A parabolic quantum dot with Rashba coupling in a magnetic field

An electron in the continuum plane has H = ½π² + 2r² + 1.5(σ_xπ_y − σ_yπ_x) + ½σ_z, with π = p + 1.5(−y, x) for a field B = 3, Pauli matrices σ and ħ = m = e = 1. Enclose E, the lowest level with J = L_z + σ_z/2 = 3/2.

Bounds, including intermediate ones, are rounded outwards (lower ones down, upper ones up). Relative gaps and percentages come from the printed numbers.

The Fock–Darwin frequencies are Ω = √(4 + 2.25) = 2.5 and Ω ± B/2 = 4 and 1. With n₊ and n₋ circular quanta, L_z = n₊ − n₋ and the energy is 2.5 + 4n₊ + n₋ + ½σ_z. The coupling raises n₊ while turning ↑ to ↓, with the squared element (1.5·4)²(n₊ + 1)/2.5 = 14.4(n₊ + 1), and raises n₋ while turning ↓ to ↑, with 0.9(n₋ + 1). The sector is a chain with energies aᵢ and bonds bᵢ from i to i + 1:
i | n₊, n₋, spin | aᵢ | bᵢ²
0 | 1, 0, ↑ | 7 | 28.8
1 | 2, 0, ↓ | 10 | 0.9
2 | 2, 1, ↑ | 12 | 43.2
3 | 3, 1, ↓ | 15 | 1.8
4 | 3, 2, ↑ | 17 | 57.6
5 | 4, 2, ↓ | 20 | 2.7
6 | 4, 3, ↑ | 22 | 72
7 | 5, 3, ↓ | 25 | 3.6

Read as a gauge field, the coupling costs 2.25, and the diamagnetic inequality gives H ≥ 2 − 2.25 − 0.5 = −0.75. Completing a square on each mode instead leaves 2.5 + 0.5 − 3.6 for ↑ and 2.5 − 0.5 − 0.9 for ↓, so H ≥ −0.6.

Cutting the chain gives upper bounds. For lower bounds, Cauchy–Schwarz trades each bond b of the tail for shifts −w and −b²/w of its two sites. If the tail then stays above ε, there are at most as many levels below ε as negative pivots dᵢ = aᵢ − ε − bᵢ²/dᵢ₊₁.

Keep 3 sites, with w alternating between 3.7 and 0.18 from b₂ on. Site 3 becomes 15 − 0.18 − 43.2/3.7 ≥ 3.144, and site 4 becomes 17 − 3.7 − 1.8/0.18 ≥ 3.300. Every two sites these rise by 1.1 and 0. At ε = 2.866:
  d₂ = 9.134 − 3.7 ≈ 5.434
  d₁ = 7.134 − 0.9/5.434 ≈ 6.96838
  d₀ = 4.134 − 28.8/6.96838 ≈ 0.0010
With no negative pivots, E ≥ 2.866. The plain cut at ε = 2.892 has
  d₂ = 9.108
  d₁ = 7.108 − 0.9/9.108 ≈ 7.00919
  d₀ = 4.108 − 28.8/7.00919 ≈ −0.00089
With one negative pivot, E ≤ 2.892.

Keep 6 sites, with w alternating between 0.18 and 3.3 from b₅ on. Site 6 becomes 22 − 3.3 − 2.7/0.18 ≥ 3.7000000, and site 7 becomes 25 − 0.18 − 72/3.3 ≥ 3.0018181. Every two sites these rise by 0 and 0.64. At ε = 2.8676343:
  d₅ = 17.1323657 − 0.18 ≈ 16.95237
  d₄ = 14.1323657 − 57.6/16.95237 ≈ 10.73461
  d₃ = 12.1323657 − 1.8/10.73461 ≈ 11.96468378
  d₂ = 9.1323657 − 43.2/11.96468378 ≈ 5.52173956
  d₁ = 7.1323657 − 0.9/5.52173956 ≈ 6.969373587
  d₀ = 4.1323657 − 28.8/6.969373587 ≈ 0.000000052
With no negative pivots, E ≥ 2.8676343. The plain cut at ε = 2.8676362 has
  d₅ = 17.1323638
  d₄ = 14.1323638 − 57.6/17.132364 ≈ 10.770306
  d₃ = 12.1323638 − 1.8/10.770306 ≈ 11.9652376
  d₂ = 9.1323638 − 43.2/11.9652376 ≈ 5.5219048
  d₁ = 7.1323638 − 0.9/5.5219048 ≈ 6.969376564
  d₀ = 4.1323638 − 28.8/6.969376564 ≈ −0.000000083
With one negative pivot, E ≤ 2.8676362.

In exact arithmetic, with gaps relative to the oscillator energy 2.5:
sites | first w | lower | upper | relative gap | seconds
1 | 4.2 | 2.7 | 7.1 | 1.8 | 0.04
2 | 0.18 | 2.861 | 2.928 | 0.027 | 0.04
3 | 3.7 | 2.866 | 2.892 | 0.010 | 0.04
4 | 0.18 | 2.86759 | 2.86818 | 2.4e-4 | 0.04
5 | 3.4 | 2.86763 | 2.86777 | 5.6e-5 | 0.04
6 | 0.18 | 2.8676343 | 2.8676362 | 7.6e-7 | 0.04
8 | 0.18 | 2.8676344309 | 2.8676344340 | 1.2e-9 | 0.04

The eigenstate's weights on sites 0 to 5 are about 0.6189, 0.3669, 0.0108, 0.0033, 5.1e-5 and 1.0e-5 (uncertified). They give ⟨σ_z⟩ ≈ 0.260. Second-order perturbation theory from site 0 gives 7 − 28.8/3 ≈ −2.600, which is below the best lower bound by 219% of 2.5.

The lowest level at six values of J:
J | without the coupling | lower | upper
3/2 | 7 | 2.86763 | 2.86764
1/2 | 3 | 0.36040 | 0.36041
−1/2 | 2 | 0.79983 | 0.79984
−3/2 | 3 | 1.46264 | 1.46265
−5/2 | 4 | 2.19427 | 2.19428
−7/2 | 5 | 2.96381 | 2.96382
Of these, J = 1/2 is the lowest.